H₄³⁺ as an irregular planar cluster: a lower bound from the local energy of a combination of Slater functions

An electron moves around these fixed nuclei, with positions (x, y, z) in bohr:
  1: charge 1 at (−0.2, 0.4, 0)
  2: charge 1 at (0.2, −1, 0)
  3: charge 1 at (1.3, 0.4, 0)
  4: charge 1 at (−1.4, 0.2, 0)
E is the ground-state energy. In atomic units, without the constant repulsion between the nuclei, H = −∇²/2 + V, where V is the sum over the nuclei of −(charge)/(distance from the nucleus). Write Δ for ∇².
A variational calculation with many Gaussians gives E ≈ −2.6322 (computed). The task is to prove a lower bound without a basis set.

Terms that are alike share a coefficient, and are written as sums:
  Σ is over all the nuclei
  Σ_B is over nucleus 2
  Σ_C is over nucleus 3
  Σ_D is over nucleus 4
  Σ_K is over the pair (1, 4), 1.2 apart
  Σ_L is over the pair (1, 2), 1.5 apart
  Σ_M is over the pair (1, 3), 1.5 apart
  Σ_N is over the pair (2, 3), 1.8 apart
  Σ_O is over the pair (2, 4), 2.0 apart
  Σ_U is over the triple (1, 2, 3)
Inside a sum, a, b and d are the electron's distances from the first, second and third nucleus. So |∇a| = 1 and Δa = 2/a, and c = ∇a·∇b is the cosine of the angle between the directions to the two nuclei. Also r² = x² + y² + z².

For a positive function P, which may have cusps but no kink across a surface, the local energy of φ = P is
  W = Hφ/φ = V − ΔP/(2P).
For any state ψ, integration by parts gives ⟨ψ|H − W|ψ⟩ = ∫|∇ψ − ψ∇φ/φ|²/2 ≥ 0, so E ≥ inf W (Barta's inequality). If P is a linear combination of fixed functions, W ≥ a given bound is one linear constraint on the coefficients for each point, so the best bound comes from linear programs, and needs no integrals. Only a few constraints are active. Adding a multiple of f to P changes W at the rate ((V − W)f − Δf/2)/P. The sum of these rates, weighted by the active constraints' Lagrange multipliers, is the rate at which the best bound starts to change, so it gives the coefficient's sign. The exception is an f that outgrows P far away, as a negative coefficient would then make P negative. Limits are for ε → 0⁺. Where W diverges, the constraint is that its leading coefficient is not negative, and the rates are those of that coefficient. The rates use the printed coefficients. Multipliers and optimized values are only computed. The multipliers add up to 1, apart from those where W diverges, and negligible ones are left out. “Proved” means that P > 0 and W ≥ the bound were verified for all configurations by interval arithmetic on boxes, with 1/r as a coordinate far away, and with each pole bounded through its coefficient. Proved bounds are rounded down, and the gaps and their percentages come from the bounds and E as printed.

Far away, W tends to −k²/2 if P falls off as exp(−kr), so the bound can only approach E if k ≤ √(−2E) ≈ 2.29. Start with equal orbitals on all the nuclei, P = Σ(exp(−1.9a)). At a nucleus, W has a pole with coefficient 1.9/P minus the charge. For one nucleus of each kind:
  nucleus 1: P ≈ 1.220, coefficient 0.557
  nucleus 2: P ≈ 1.119, coefficient 0.698
  nucleus 3: P ≈ 1.098, coefficient 0.730
  nucleus 4: P ≈ 1.127, coefficient 0.686
No pole is negative, and E ≥ −3.6 is proved, which leaves a gap of 0.97 to the computed E. W is lowest at (0.4, −0.1, 0), 0.78 from nucleus 1, which is constraint (1).

Each new term comes from a scan of simple ones, with exponents and constants sized from the variational calculation. Every candidate in turn is added, with all the coefficients roughly optimized, and is set aside if that fails or makes them very large. One of the rest is picked by how close its bound comes to the computed E, with a penalty for a long formula. The other candidates shown are sampled afterwards, favouring those that gain, but leaving out any that beat it or nearly tie. Pairs of the candidates shown are tried too, though some may be skipped. A pair is kept only if it looks clearly better than those tried that include the term picked and have no tiny coefficient. The search also tries dropping a term that it added earlier. These tries are reported only when they are adopted.

Round 1. About 190 candidates are tried for a term βf, including these:
  f = exp(−3√(3 + r²)), Δf = (9r²/(3 + r²) + 3r²/((3 + r²)√(3 + r²)) − 9/√(3 + r²)) exp(−3√(3 + r²)).
  f = Σ_D(a exp(−3a)), Δf = Σ_D((2/a − 12 + 9a) exp(−3a)).
  f = Σ_L(ab exp(−1.5a − 1.5b)), Δf = Σ_L((2a/b + 2b/a − 6a − 6b + 2c + 4.5ab − 3ac − 3bc + 4.5abc) exp(−1.5a − 1.5b)).
  f = Σ_M(b² exp(−1.9a)), Δf = Σ_M((6 − 3.8b²/a + 3.61b² − 7.6bc) exp(−1.9a)). It outgrows P far away, so β ≥ 0.
With all the coefficients optimized again:
  f | rate at (1) | best β | bound
  exp(−3√(3 + r²)) | 0.016 | 130 | −3.19
  Σ_D(a exp(−3a)) | −0.024 | −0.85 | −3.57
  Σ_L(ab exp(−1.5a − 1.5b)) | 0.17 | 2.3 | −3.32
  Σ_M(b² exp(−1.9a)) | −1.6 | no gain (meaning under about 1% of what is left to gain)
Keep exp(−3√(3 + r²)), so that P = Σ(exp(−1.9a)) + β exp(−3√(3 + r²)).
With β = 100, E ≥ −3.2 is proved, which leaves a gap of 0.57.
At the optimum, the active constraint is:
  (1) (−0.86, 0.28, 0), 0.55 from nucleus 4: multiplier 1

Round 2. About 190 candidates are tried for a term γf, including these:
  f = Σ_U((a + b + d) exp(−0.64a − 0.64b − 0.64d)).
  f = Σ_K((b − a) exp(−1.9b)), Δf = Σ_K((−2/a + 2/b − 3.8(b − a)/b + 3.8(c − 1) + 3.61(b − a)) exp(−1.9b)).
  f = Σ_B(a³ exp(−1.9a)), Δf = Σ_B((12a − 15.2a² + 3.61a³) exp(−1.9a)). It outgrows P far away, so γ ≥ 0.
  f = Σ_K(exp(−0.95a − 0.95b)/(a + b)), Δf = Σ_K((−1.9/(a(a + b)) − 1.9/(b(a + b)) + 1.805(1 + c)/(a + b) − 2/(a(a + b)²) − 2/(b(a + b)²) + 3.8(1 + c)/(a + b)² + 4(1 + c)/(a + b)³) exp(−0.95a − 0.95b)).
  f = Σ_L(exp(−0.95a − 0.95b)/(a + b)), Δf = Σ_L((−1.9/(a(a + b)) − 1.9/(b(a + b)) + 1.805(1 + c)/(a + b) − 2/(a(a + b)²) − 2/(b(a + b)²) + 3.8(1 + c)/(a + b)² + 4(1 + c)/(a + b)³) exp(−0.95a − 0.95b)).
  f = Σ_L(exp(−0.95a − 0.95b)), Δf = Σ_L((−1.9/a − 1.9/b + 1.805(1 + c)) exp(−0.95a − 0.95b)).
  f = Σ_N((b − a) exp(−1.9b)), Δf = Σ_N((−2/a + 2/b − 3.8(b − a)/b + 3.8(c − 1) + 3.61(b − a)) exp(−1.9b)).
With all the coefficients optimized again:
  f | rate at (1) | best γ | bound
  Σ_U((a + b + d) exp(−0.64a − 0.64b − 0.64d)) | −0.15 | −0.062 | −3.18
  Σ_K((b − a) exp(−1.9b)) | 1.2 | 0.23 | −2.92
  Σ_B(a³ exp(−1.9a)) | −0.12 | no gain
  Σ_K(exp(−0.95a − 0.95b)/(a + b)) | 1.2 | 0.53 | −2.94
  Σ_L(exp(−0.95a − 0.95b)/(a + b)) | −0.068 | −0.52 | −3.16
  Σ_L(exp(−0.95a − 0.95b)) | −0.062 | −0.92 | −3.14
  Σ_N((b − a) exp(−1.9b)) | −0.0026 | no gain
Keep Σ_K((b − a) exp(−1.9b)), so that P = Σ(exp(−1.9a)) + β exp(−3√(3 + r²)) + γ Σ_K((b − a) exp(−1.9b)).
With γ = 0.3 and β = 110, E ≥ −2.93 is proved, which leaves a gap of 0.30.

Round 3. So far k = 1.9. Try other values in P = Σ(exp(−ka)) + β exp(−3√(3 + r²)) + γ Σ_K((b − a) exp(−kb)), optimizing the coefficients for each:
  k = 1.6: −3.140
  k = 1.8: −2.953
  k = 1.9: −2.921
  k = 2.1: −3.063
  k = 2.2: −3.180
So k stays at 1.9.

Round 4. About 190 candidates are tried for a term δf, including these:
  f = Σ_L(exp(−1.9a − 0.95b)), Δf = Σ_L((−3.8/a − 1.9/b + 0.9025(5 + 4c)) exp(−1.9a − 0.95b)).
  f = x² exp(−3√(1 + r²)), Δf = (2 + 9r²x²/(1 + r²) + 3r²x²/((1 + r²)√(1 + r²)) − 21x²/√(1 + r²)) exp(−3√(1 + r²)).
  f = Σ_N((b² − a²) exp(−3b)), Δf = Σ_N((6a²/b − 18b − 9a² + 12ac + 9b²) exp(−3b)).
  f = Σ_N(exp(−1.52a − 0.38b)), Δf = Σ_N((−3.04/a − 0.76/b + 0.1444(17 + 8c)) exp(−1.52a − 0.38b)).
  f = Σ_O(ab exp(−0.95a − 0.95b)), Δf = Σ_O((2a/b + 2b/a − 1.9a(2 + c) − 1.9b(2 + c) + 2c + 1.805ab(1 + c)) exp(−0.95a − 0.95b)). It outgrows P far away, so δ ≥ 0.
  f = y² exp(−1.9√(1 + r²))/(1 + r²), Δf = (2/(1 + r²) − 13.3y²/((1 + r²)√(1 + r²)) − 14y²/(1 + r²)² + 3.61r²y²/(1 + r²)² + 9.5r²y²/((1 + r²)²√(1 + r²)) + 8r²y²/(1 + r²)³) exp(−1.9√(1 + r²)).
With all the coefficients optimized again:
  f | best δ | bound
  Σ_L(exp(−1.9a − 0.95b)) | no gain
  x² exp(−3√(1 + r²)) | 1.7 | −2.886
  Σ_N((b² − a²) exp(−3b)) | 0.072 | −2.851
  Σ_N(exp(−1.52a − 0.38b)) | no gain
  Σ_O(ab exp(−0.95a − 0.95b)) | no gain
  y² exp(−1.9√(1 + r²))/(1 + r²) | −0.68 | −2.910
Keep Σ_N((b² − a²) exp(−3b)), so that P = Σ(exp(−1.9a)) + β exp(−3√(3 + r²)) + γ Σ_K((b − a) exp(−1.9b)) + δ Σ_N((b² − a²) exp(−3b)).
With δ = 0.07, γ = 0.3 and β = 100, E ≥ −2.86 is proved, which leaves a gap of 0.23.
At the optimum, the active constraints are:
  (1) (−1.13, −0.57, 0), 0.82 from nucleus 4: multiplier 0.953
  (2) (−0.16, 0.16, 0), 0.24 from nucleus 1: multiplier 0.04
  (3) (1, −0.5, 0), 0.94 from nucleus 2: multiplier 0.007
  (4) (ε − 1.4, 0.2, 0), on nucleus 4: the coefficient of 1/ε in W, multiplier 0.07

Round 5. About 190 candidates are tried for a term ηf, including these:
  f = Σ_C(exp(−3a)), Δf = Σ_C((9 − 6/a) exp(−3a)).
  f = Σ_N(ab exp(−1.5a − 1.5b)), Δf = Σ_N((2a/b + 2b/a − 6a − 6b + 2c + 4.5ab − 3ac − 3bc + 4.5abc) exp(−1.5a − 1.5b)).
  f = Σ_L(exp(−0.38a − 1.52b)), Δf = Σ_L((−0.76/a − 3.04/b + 0.1444(17 + 8c)) exp(−0.38a − 1.52b)).
  f = Σ_B(a² exp(−1.9a)), Δf = Σ_B((6 − 11.4a + 3.61a²) exp(−1.9a)). It outgrows P far away, so η ≥ 0.
  f = Σ_L((b − a) exp(−1.9b)), Δf = Σ_L((−2/a + 2/b − 3.8(b − a)/b + 3.8(c − 1) + 3.61(b − a)) exp(−1.9b)).
  f = Σ_N((a² − b²) exp(−3a)), Δf = Σ_N((−18a + 6b²/a + 9a² − 9b² + 12bc) exp(−3a)).
With all the coefficients optimized again:
  f | rates at (1), (2), (3), (4) | weighted sum | best η | bound
  Σ_C(exp(−3a)) | −0.0028, −0.049, −0.16, −0.00034 | −0.0058 | no gain
  Σ_N(ab exp(−1.5a − 1.5b)) | −0.0091, −0.055, 0.15, −0.0054 | −0.010 | no gain
  Σ_L(exp(−0.38a − 1.52b)) | −0.047, −0.14, 0.022, −0.035 | −0.053 | −0.086 | −2.848
  Σ_B(a² exp(−1.9a)) | 0.15, −0.28, 0.13, −0.10 | 0.13 | 0.053 | −2.849
  Σ_L((b − a) exp(−1.9b)) | 0.15, 0.23, 0.24, −0.020 | 0.15 | 0.25 | −2.827
  Σ_N((a² − b²) exp(−3a)) | 0.27, 0.18, 0.98, 0.0096 | 0.27 | 0.075 | −2.831
Keep Σ_L((b − a) exp(−1.9b)), so that P = Σ(exp(−1.9a)) + β exp(−3√(3 + r²)) + γ Σ_K((b − a) exp(−1.9b)) + δ Σ_N((b² − a²) exp(−3b)) + η Σ_L((b − a) exp(−1.9b)).
With η = 0.24, δ = 0.1, γ = 0.317 and β = 85, E ≥ −2.829 is proved, which leaves a gap of 0.20.

Round 6. About 190 candidates are tried for a term ζf, including these:
  f = z² exp(−3√(1 + r²)), Δf = (2 + 9r²z²/(1 + r²) + 3r²z²/((1 + r²)√(1 + r²)) − 21z²/√(1 + r²)) exp(−3√(1 + r²)).
  f = Σ_N((a² − b²) exp(−6a)), Δf = Σ_N((−36a + 12b²/a + 36a² − 36b² + 24bc) exp(−6a)).
  f = x² exp(−3√(1 + r²)).
  f = Σ_M(exp(−1.52a − 0.38b)), Δf = Σ_M((−3.04/a − 0.76/b + 0.1444(17 + 8c)) exp(−1.52a − 0.38b)).
  f = Σ_L(exp(−0.38a − 1.52b)).
  f = Σ_N(exp(−0.95a − 0.95b)), Δf = Σ_N((−1.9/a − 1.9/b + 1.805(1 + c)) exp(−0.95a − 0.95b)).
With all the coefficients optimized again:
  f | best ζ | bound
  z² exp(−3√(1 + r²)) | −0.62 | −2.812
  Σ_N((a² − b²) exp(−6a)) | no gain
  x² exp(−3√(1 + r²)) | 1.5 | −2.797
  Σ_M(exp(−1.52a − 0.38b)) | −0.068 | −2.825
  Σ_L(exp(−0.38a − 1.52b)) | −0.14 | −2.813
  Σ_N(exp(−0.95a − 0.95b)) | −0.069 | −2.824
Keep x² exp(−3√(1 + r²)), so that P = Σ(exp(−1.9a)) + β exp(−3√(3 + r²)) + γ Σ_K((b − a) exp(−1.9b)) + δ Σ_N((b² − a²) exp(−3b)) + η Σ_L((b − a) exp(−1.9b)) + ζx² exp(−3√(1 + r²)).
With ζ = 1.6, η = 0.24, δ = 0.099, γ = 0.3 and β = 87, E ≥ −2.798 is proved, which leaves a gap of 0.17.

So far, P = Σ(exp(−1.9a)) + 87 exp(−3√(3 + r²)) + 0.3 Σ_K((b − a) exp(−1.9b)) + 0.099 Σ_N((b² − a²) exp(−3b)) + 0.24 Σ_L((b − a) exp(−1.9b)) + 1.6x² exp(−3√(1 + r²))
gives E ≥ −2.798. The gap is 6.3% of the binding energy, −E.

The search went further. Those steps are left out, as each gained little or was not proved, but they did lead to a better bound. The best one proved is E ≥ −2.777, which leaves a gap of 0.14, and comes from
  P = Σ(exp(−1.9a)) + 71 exp(−3√(3 + r²)) + 0.31 Σ_K((b − a) exp(−1.9b)) + 0.1 Σ_N((b² − a²) exp(−3b)) + 0.266 Σ_L((b − a) exp(−1.9b)) + 1.6x² exp(−3√(1 + r²)) + 1.3y exp(−3√(1 + r²)).